Weighted clusters for the spin-1/2 Heisenberg model in a field on a bond-depleted square lattice, J = (1, 1, 1, 1), h = 1

Spins 1/2 sit on an infinite square lattice with 3/10 of its bonds removed. Its 2D cell has five sites (A1, A2, B, C1, C2), and B(−1,1) is B shifted by (−1,1) cells. Each cell's seven bonds form four symmetry classes:
class 1, J₁ = 1: A1–B, A2–B(−1,1) (making three-site paths)
class 2, J₂ = 1: A1–C1, A2–C2 (making dimers)
class 3, J₃ = 1: A1–A2(1,0) (making dimers)
class 4, J₄ = 1: A1–C2, A2–C1 (making dimers)
H = Σ J Sᵢ·Sⱼ − h Σ Sᶻᵢ counts each bond once, with h = 1 and ħ = 1. Bound the ground-state energy per site, e.

Bounds are rounded outwards (lower ones down, upper ones up), and the levels in the term-by-term sum down. Unless stated otherwise, gaps and percentages come from the printed numbers.

Let c₁, c₂, c₃, c₄ be the means of ⟨S·S⟩ over each class and m(A), m(B), m(C) those of ⟨Sᶻ⟩ over each letter's sites. Then e = 0.4 c₁ + 0.4 c₂ + 0.2 c₃ + 0.4 c₄ − 0.4 m(A) − 0.2 m(B) − 0.4 m(C). Let each bond take the field 0.25 |J| from an A site, 0.5 |J| from a B site and 0.5 |J| from a C site. One bond splits by its total Sᶻ, with levels −0.25 ± √0.265625, −0.125, 0.625 in classes 1, 2 and 4; −0.75, 0.25, 0, 0.5 in class 3. Term by term, e ≥ −(6/5) × 0.7654 − (1/5) × 0.75 > −1.0685.

Any state bounds e from above. These repeat a unit along the given cell vectors, perhaps with commuting or disjoint gates on top, so that interval arithmetic can evaluate them on the infinite lattice.
optimized unit | repeated by | e ≤
ten unentangled spins | (1,1) (1,−1) | −0.4745
ten spins with 14 commuting gates exp(−iθSᶻSᶻ), one a bond, in local axes | (1,1) (1,−1) | −0.5778
one 10-site cluster | (1,1) (1,−1) | −0.5752
one 16-site and one 4-site cluster joined by four 4-site gates | (2,−2) (1,1) | −0.5974

For Anderson's cluster bound, spread one cell's total couplings, 2 for c₁, 2 for c₂, 1 for c₃, 2 for c₄, −2 for m(A), −1 for m(B) and −2 for m(C), over the matching terms in a cluster, to make an operator W. Averaged over its symmetry copies, ⟨W⟩ = 5e in the ground state, so e ≥ λ/5 for its lowest eigenvalue λ. The weights can be tuned, and other terms added with weights that cancel over equivalent places, since neither changes that average. These are five of 38 clusters tried with tuned weights, each the best trade-off of bound and simplicity in its size range, except IV, picked as a weaker contrast:
I, A1 with its four neighbours and two further sites: A1, A2(1,0), B, C1, C2, A2, A2(1,−1)
II, a class-4 bond with its four neighbours and three further sites: A1, C2, A2, C1, B, A2(1,0), A1(−1,0), B(0,1), A2(1,−1)
III, a class-3 bond with its six neighbours and four further sites: A1, A2(1,0), B, B(0,1), C1, C2(1,0), C2, C1(1,0), A2, A1(1,0), A1(0,1), A2(1,−1)
IV, a decagon with two of its ten neighbours: A1, B, A2(1,−1), A1(0,−1), C2(0,−1), A2(0,−1), B(−1,0), A1(−1,0), A2, C1, A2(1,0), A1(−1,−1)
V, a class-3 bond with its six neighbours and six further sites: A1, A2(1,0), B, B(0,1), C1, C2(1,0), C2, C1(1,0), A2, A1(1,0), A1(0,1), A2(1,−1), C2(0,1), C1(1,−1)

The table has certified lower bounds on e, with the number of free weights in brackets. The gap is from a row's best bound to the best trial state's energy, relative to that energy's magnitude, 0.5974.
cluster | sites | bonds by class | equal weights | tuned weights | added pair terms | added three-site terms | gap | seconds
I | 7 | 2+2+1+2 | −0.7398 | −0.6378 (7) | −0.6375 (13) | −0.6372 (22) | 6.7% | 0.4
II | 9 | 3+2+2+2 | −0.7282 | −0.6321 (11) | −0.6253 (29) | −0.6237 (78) | 4.4% | 2
III | 12 | 4+4+1+4 | −0.6652 | −0.6190 (6) | −0.6183 (12) | −0.6176 (21) | 3.4% | 2
IV | 12 | 4+2+4+2 | −0.7302 | −0.6712 (5) | −0.6642 (15) | −0.6622 (41) | 11% | 2
V | 14 | 4+4+1+6 | −0.6814 | −0.6188 (8) | −0.6164 (22) | not run | 3.2% | 21
On V, tuned weights close 75% of the gap from −0.6814 and added pair terms 2.9%. The 9 sites of II beat the 12 of IV by 0.0385.

Number the sites of III from 1 to 12. Each row's terms share its weight evenly.
for | terms | equal weight | mean in a ground state of that W | tuned weight
c₁ | 1–3, 2–4 | 1 | −0.207 | 1.49
c₁ | 3–12, 4–11 | 1 | −0.659 | 0.51
c₂ | 1–5, 2–6 | 1 | −0.180 | 1.46
c₂ | 7–9, 8–10 | 1 | −0.477 | 0.54
c₃ | 1–2 | 1 | −0.557 | 1
c₄ | 1–7, 2–8 | 1 | −0.180 | 1.47
c₄ | 5–9, 6–10 | 1 | −0.477 | 0.53
m(A) | 1, 2 | −2/3 | −0.010 | −1.3
m(A) | 9, 10 | −2/3 | −0.184 | −0.48
m(A) | 11, 12 | −2/3 | −0.074 | −0.22
m(B) | 3, 4 | −1 | 0.126 | −1
m(C) | 5, 6 | −1 | 0.321 | −1
m(C) | 7, 8 | −1 | 0.321 | −1
Equal weights let c₁ be −0.659 on 3–12 but −0.207 on the equivalent 1–3. Tuning gives these two terms the weights 0.26 and 0.75, and both means become −0.343 in a mixture of the tuned W's lowest states. For total Sᶻ = 0, 1, 2, 3, 4, W's lowest levels are −3.0251, −3.0946, −3.0949, −3.0412, −2.9369, and no other sector goes below the least of them. With these rounded weights, interval Cholesky factorization proves W ≥ −3.0950, so e ≥ −0.6190.

That optimum still tells apart operators that the lattice makes equivalent. Added terms equalize the sets (a) and (b) in turn, each the best of up to four tried, using two of the six further free weights.
set | added terms | mean just before its turn | weight
(a) | Sᶻ₁Sᶻ₅, Sᶻ₂Sᶻ₆ | −0.090 | −0.85
(a) | Sᶻ₇Sᶻ₉, Sᶻ₈Sᶻ₁₀ | −0.086 | 0.85
(b) | Sᶻ₁Sᶻ₇, Sᶻ₂Sᶻ₈ | −0.091 | −0.85
(b) | Sᶻ₅Sᶻ₉, Sᶻ₆Sᶻ₁₀ | −0.087 | 0.85
The 13 earlier weights are now 1.47, 0.53, 1.75, 0.25, 1, 1.75, 0.25, −0.96, −0.81, −0.23, −1, −1, −1. With this rounding, W ≥ −3.0916, so e ≥ −0.6184, a gain of 0.0006. With unrounded weights, the two steps bring 49% and 51% of the gain. The table's −0.6183 comes from a separate certificate, with all twelve free weights tuned to seven decimals.

The best lower bound is the table's entry for V with added pair terms, whose certificate isn't printed. So −0.6164 ≤ e ≤ −0.5974, which is 0.1229 to 0.1419 below the unentangled state's −0.4745. Diagonalizing 10 sites with periods (1,1) (1,−1) gives an uncertified −0.6137.
uncertified mean | optimum of cluster V | best trial state | difference × coefficient in e
c₁ | −0.3389 | −0.3087 | 0.0121
c₂ | −0.3398 | −0.3279 | 0.0048
c₃ | −0.2827 | −0.2667 | 0.0032
c₄ | −0.3385 | −0.3279 | 0.0042
m(A) | −0.0625 | −0.0601 | −0.0010
m(B) | 0.2944 | 0.3156 | −0.0042
m(C) | 0.2977 | 0.2981 | −0.0002
The last column adds up to 0.0189, which differs from cluster V's gap of 0.0190 owing to rounding.

Retuning cluster III, without added terms, at other values of h gives these bounds, beside some of its uncertified means:
h | e ≥ | m(A) | m(B) | m(C)
0.25 | −0.5344 | −0.06 | 0.16 | 0.15
0.5 | −0.5564 | −0.08 | 0.24 | 0.22
0.75 | −0.5848 | −0.08 | 0.27 | 0.25
1.25 | −0.6620 | −0.02 | 0.32 | 0.33
1.5 | −0.7124 | 0.003 | 0.35 | 0.36
2 | −0.8373 | 0.08 | 0.42 | 0.41
Used as a trial state at another h, the original ground state has energy e + (−0.4 m(A) − 0.2 m(B) − 0.4 m(C))(h − 1), which can't be below that row's bound. Since e ≤ −0.5974, h = 1.5 gives 0.4 m(A) + 0.2 m(B) + 0.4 m(C) ≤ (−0.7124 + 0.5974)/(−0.5) ≤ 0.230 and h = 0.25 gives 0.4 m(A) + 0.2 m(B) + 0.4 m(C) ≥ (−0.5344 + 0.5974)/0.75 ≥ 0.084.